Ground-state phase diagram of the Ising model on the square-kagome lattice

The infinite square-kagome lattice has sites (−1,−1), (1,−1), (−1,1), (1,1) of type A and (3,0), (0,3) of type B, repeated with periods (6,0) and (0,6), with metric R² = x² + y². Each site has a spin σ = ±1, and H = Σ J σᵢσⱼ + Σ Y σᵢσⱼσₖσₗ, counting each pair once, with couplings labelled by symmetry class. Y acts on every image of the 4-site cluster (1,−1), (3,0), (−1,1), (1,1) (4/3 per site).

class | R² | example | pairs per site
1 | 4 | (−1,1) to (1,1), A–A | 2/3
2 | 5 | (1,1) to (3,0), A–B | 4/3
3 | 8 | (−1,−1) to (1,1), A–A | 1/3

Bound the ground-state energy per site, E₀, for all real J₁, J₂, J₃ and Y.

With spatial averages C = ⟨σᵢσⱼ⟩ and U = ⟨σᵢσⱼσₖσₗ⟩, the energy per site is E = (2/3)J₁C₁ + (4/3)J₂C₂ + (1/3)J₃C₃ + (4/3)YU. An inequality that holds in every state of a small cluster can be averaged over all the cluster's symmetry images. That makes it a linear constraint on these moments in any configuration, periodic or not. Below, a, b, c, … are the values on a cluster's sites, in order, and brackets give the classes of their pairs.

On the right triangle a (1,−1), b (−1,1), c (1,1) [ac, bc in class 1; ab in 3], ⟨(a+b−c)²⟩ = 3 − 4C₁ + 2C₃ ≥ 1, as the sum is odd, so L₁ = 1 − 2C₁ + C₃ ≥ 0.
On the triangle a (1,−1), b (3,0), c (1,1) [ac in 1; ab, bc in 2], (a−b+c)² ≥ 1 gives L₂ = 1 + C₁ − 2C₂ ≥ 0.
On the sites of L₂, (a+b+c)² ≥ 1 gives L₃ = 1 + C₁ + 2C₂ ≥ 0.
On a (1,−1), b (3,0), c (−1,1), d (1,1), add these lines, whose means follow the arrows:
  −cd → −C₁
  −ab → −C₂
  abcd → U
Over 2⁴ states the least sum is −1, so L₄ = 1 − C₁ − C₂ + U ≥ 0.
On the sites of L₄, add:
  −cd → −C₁
  ab → C₂
  −abcd → −U
Over 2⁴ states the least sum is −1, so L₅ = 1 − C₁ + C₂ − U ≥ 0.
On the sites of L₄, add:
  −bd → −C₂
  −ac → −C₃
  abcd → U
Over 2⁴ states the least sum is −1, so L₆ = 1 − C₂ − C₃ + U ≥ 0.
On the sites of L₄, add:
  −bd → −C₂
  ac → C₃
  −abcd → −U
Over 2⁴ states the least sum is −1, so L₇ = 1 − C₂ + C₃ − U ≥ 0.
On the sites of L₄, add:
  bd → C₂
  −ac → −C₃
  −abcd → −U
Over 2⁴ states the least sum is −1, so L₈ = 1 + C₂ − C₃ − U ≥ 0.
On the sites of L₄, add:
  bd → C₂
  ac → C₃
  abcd → U
Over 2⁴ states the least sum is −1, so L₉ = 1 + C₂ + C₃ + U ≥ 0.
On a (−1,−1), b (1,−1), c (3,0), d (−1,1), e (1,1), add:
  ad → C₁
  −(abce + bcde) → −2U
Over 2⁵ states the least sum is −1, so L₁₀ = 1 + C₁ − 2U ≥ 0.
On the sites of L₁₀, add:
  ad → C₁
  abce + bcde → 2U
Over 2⁵ states the least sum is −1, so L₁₁ = 1 + C₁ + 2U ≥ 0.
On the sites of L₁₀, add:
  ab + ad + be + de → 4C₁
  −(bc + ce) → −2C₂
  ae + bd → 2C₃
  −(abce + bcde) → −2U
Over 2⁵ states the least sum is −2, so L₁₂ = 1 + 2C₁ − C₂ + C₃ − U ≥ 0.
On the sites of L₁₀, add:
  ab + ad + be + de → 4C₁
  bc + ce → 2C₂
  ae + bd → 2C₃
  abce + bcde → 2U
Over 2⁵ states the least sum is −2, so L₁₃ = 1 + 2C₁ + C₂ + C₃ + U ≥ 0.

These enclose a polytope with 9 vertices. As E is linear, its least value at a vertex bounds E₀ from below.

vertex | k with Lₖ = 0 | C₁ | C₂ | C₃ | U | E
I | 1, 2, 4, 5, 6, 7, 8, 10 | 1 | 1 | 1 | 1 | (2J₁ + 4J₂ + J₃ + 4Y)/3
II | 1, 3, 4, 5, 6, 8, 9, 11 | 1 | −1 | 1 | −1 | (2J₁ − 4J₂ + J₃ − 4Y)/3
III | 2, 4, 6, 11 | 0 | 1/2 | 0 | −1/2 | (2J₂ − 2Y)/3
IV | 3, 5, 8, 10 | 0 | −1/2 | 0 | 1/2 | (2Y − 2J₂)/3
V | 2, 3, 6, 8, 10, 11, 12, 13 | −1 | 0 | 1 | 0 | (J₃ − 2J₁)/3
VI | 2, 7, 10, 12 | 0 | 1/2 | 0 | 1/2 | (2J₂ + 2Y)/3
VII | 1, 2, 4, 7, 9, 11, 12, 13 | 0 | 1/2 | −1 | −1/2 | (2J₂ − J₃ − 2Y)/3
VIII | 3, 9, 11, 13 | 0 | −1/2 | 0 | −1/2 | (−2J₂ − 2Y)/3
IX | 1, 3, 5, 7, 9, 10, 12, 13 | 0 | −1/2 | −1 | 1/2 | (2Y − 2J₂ − J₃)/3

Periodic structures realize these:
I: σ = +1 everywhere.
II: σ = −1 on type A and σ = +1 on type B.
III: σ = −1 only where x + y ≡ 2 mod 3 (6-site cell).
IV: σ = −1 only where x + y ≡ 2, 3 mod 6 (6-site cell).
V: σ = −1 only where x − y ≡ 1, 2 mod 3 (6-site cell).
VI: σ = −1 only where x − y ≡ 0, 8, 9, 10 mod 12 (12-site cell).
VII: σ = −1 only at (3,0), (−1,1), (1,1), (5,1), (0,3), (−1,5), with periods (6,6), (6,−6) (12-site cell).
VIII: σ = −1 only where x − y ≡ 0, 2, 4, 9 mod 12 (12-site cell).
IX: σ = −1 only at (1,−1), (−3,0), (1,1), (5,1), (0,3), (1,7), with periods (6,6), (6,−6) (12-site cell).

As all 9 are realized, the bound is always exact. A realized vertex is a ground state wherever no adjacent vertex (in brackets) is lower, for example:
VII: J₁ + J₂ + J₃ + 3Y ≥ 0 (I), J₁ + J₃ ≥ 3J₂ + Y (II), J₃ ≥ 0 (III), J₃ + Y ≥ J₁ + J₂ (V), J₃ + 4Y ≥ 0 (VI), J₃ ≥ 4J₂ (VIII), Y ≥ J₂ (IX).
VIII: 2J₁ + J₃ ≥ 2J₂ + 2Y (II), 2J₂ + J₃ + 2Y ≥ 2J₁ (V), 4J₂ ≥ J₃ (VII), 4Y ≥ J₃ (IX).
IX: J₁ + 3J₂ + J₃ + Y ≥ 0 (I), J₁ + J₃ ≥ J₂ + 3Y (II), J₃ ≥ 0 (IV), J₂ + J₃ ≥ J₁ + Y (V), 4J₂ + J₃ ≥ 0 (VI), J₂ ≥ Y (VII), J₃ ≥ 4Y (VIII).

The last table starts from the box in which each moment has its own range, and admits the Lₖ by cluster size. It counts the region's vertices and those that a structure realizes. The searches whose results were kept took 0.5 s.

inequalities | vertices | realized | relative volume
none | 16 | 2 | 13.7
up to 3 sites | 12 | 2 | 4.00
up to 4 sites | 10 | 5 | 1.62
up to 5 sites | 9 | 9 | 1.00